Quantum bond vibrations in an acyclic C₁₁H₁₃⁺ skeleton

In a Su–Schrieffer–Heeger model without Coulomb terms, 10 π electrons in all, each of spin ½, move on 11 carbon atoms, bonded along 1–2–3–4–5–6–7–8, 2–11, 6–9–10. The one-electron matrix h has −t on each of the 10 bonds, and each t is the coordinate of its own untruncated oscillator, with the potential (t − 1)²/κ and the quantum ω. In units of an unstrained bond's hopping, κ = 0.8 and ω = 0.1. Enclose the ground energy E, counted from the free oscillators' zero-point energy.

Bounds are rounded outwards (lower ones down, upper ones up), and both terms of a bond's energy are rounded so as to lower it. The tables' gaps come from the printed numbers.

At t = 1, det(x + h) = x(x − 1)(x + 1)(x⁸ − 9x⁶ + 25x⁴ − 21x² + 2). The occupied Hückel levels are −2.068, −1.821, −1.138, −1.000, −0.330, which before rounding give −12.716. A Lewis structure that doubles 2–11, 3–4, 5–6, 7–8, 9–10, at t = 1.8, gives E ≤ −5·2.8 = −14.

At any geometry the electrons' energy is at least −tr|X| − μ, with X = h − μ, and tr|X| ≤ tr(A + XA⁻¹X)/2 for every matrix A > 0. That is quadratic in the t's, so H lies above a set of softened harmonic oscillators. For μ = 0 and a diagonal A, each atom adds −A/2. A bond gains −ct², with c the mean of 1/A on its two atoms, and its ground energy is −c/(1 − κc) + (ω/2)(√(1 − κc) − 1).
A = 2.2, as in McClelland's bound, gives E ≥ −11·1.1 − 10(0.7143 + 0.0102) = −19.345. Better, take A = 1.7 on the four atoms with one bond, 2.2 on the five atoms with two bonds and 2.7 on the two atoms with three bonds:
two bonds of type 1–2: c = 195/374, 1 − κc = 109/187, energy −0.8945 − 0.0119
two bonds of type 1–3: c = 220/459, 1 − κc = 283/459, energy −0.7774 − 0.0108
two bonds of type 2–2: c = 5/11, 1 − κc = 7/11, energy −0.7143 − 0.0102
four bonds of type 2–3: c = 245/594, 1 − κc = 199/297, energy −0.6156 − 0.0091
So E ≥ −(4·1.7 + 5·2.2 + 2·2.7)/2 − 2·0.9064 − 2·0.7882 − 2·0.7245 − 4·0.6247 = −18.937.

From above, relaxing the bonds to t = 1 + κp, with p the bond order, moves the levels to −3.04, −2.66, −1.77, −1.74, −0.73, at an elastic cost of 3.624. From the unrounded levels, that determinant gives E ≤ −16.257, and mixing in states with one phonon and one electron–hole pair gives E ≤ −16.290 (30 ms). The unrounded levels' HOMO–LUMO gap goes from 0.330 to 0.727. The tables give upper minus lower bound relative to the upper bound's gain over Hückel, here 3.574. The choice A = |X|, with μ at the Fermi level, makes the inequality exact at one geometry. At the relaxed one its diagonal is 1.20, 2.46, 1.87, 2.02, 1.88, 2.21, 2.08, 1.62, 2.08, 1.62, 1.20. The first two rows are worked above, and the last bound is a separate certificate with a full matrix A.
A | E ≥ | gap
a number | −19.345 | 85%
by number of bonds | −18.937 | 74%
|X| with every t ≈ 1.51 | no bound: the oscillators are unstable | undefined
|X| at the relaxed geometry | no bound: the oscillators are unstable | undefined
optimized (60 ms) | −16.484 | 5.4%

The optimized A leaves frequencies of 0.18, 0.38, 0.50, 0.53, 0.58, 0.62, 0.76, 0.77, 0.81, 0.82 times ω. Against the determinant it loses 0.227, 11% of that in the potential's minimum and 89% in zero-point energy, while the phonon admixture gains 0.033. Uncertified:
bonds | Hückel p | relaxed t | mean t in the lower bound
1–2, 2–11 | 0.64 | 1.53 | 1.52
2–3 | 0.42 | 1.27 | 1.28
3–4 | 0.77 | 1.68 | 1.64
4–5 | 0.54 | 1.34 | 1.38
5–6 | 0.69 | 1.64 | 1.58
6–7, 6–9 | 0.44 | 1.28 | 1.30
7–8, 9–10 | 0.89 | 1.74 | 1.73

one change | range of relaxed t | E ≥, relaxed A | E ≥, optimized A | E ≤ | gap
ω = 0.03 | as above | unstable | −16.335 | −16.267 | 1.9%
ω = 0.3 | as above | unstable | −16.857 | −16.347 | 14%
ω = 0.5 | as above | unstable | −17.191 | −16.397 | 22%
ω = 1 | as above | unstable | −17.944 | −16.498 | 38%
κ = 0.1 | 1.04 to 1.09 | −13.187 | −13.186 | −13.155 | 7.1%
κ = 0.2 | 1.08 to 1.18 | −13.657 | −13.655 | −13.596 | 6.7%
κ = 0.3 | 1.12 to 1.27 | −14.128 | −14.124 | −14.040 | 6.3%
κ = 1.2 | 1.36 to 2.14 | unstable | −18.408 | −18.128 | 5.2%
κ = 1.5 | 1.41 to 2.43 | unstable | −19.876 | −19.526 | 5.1%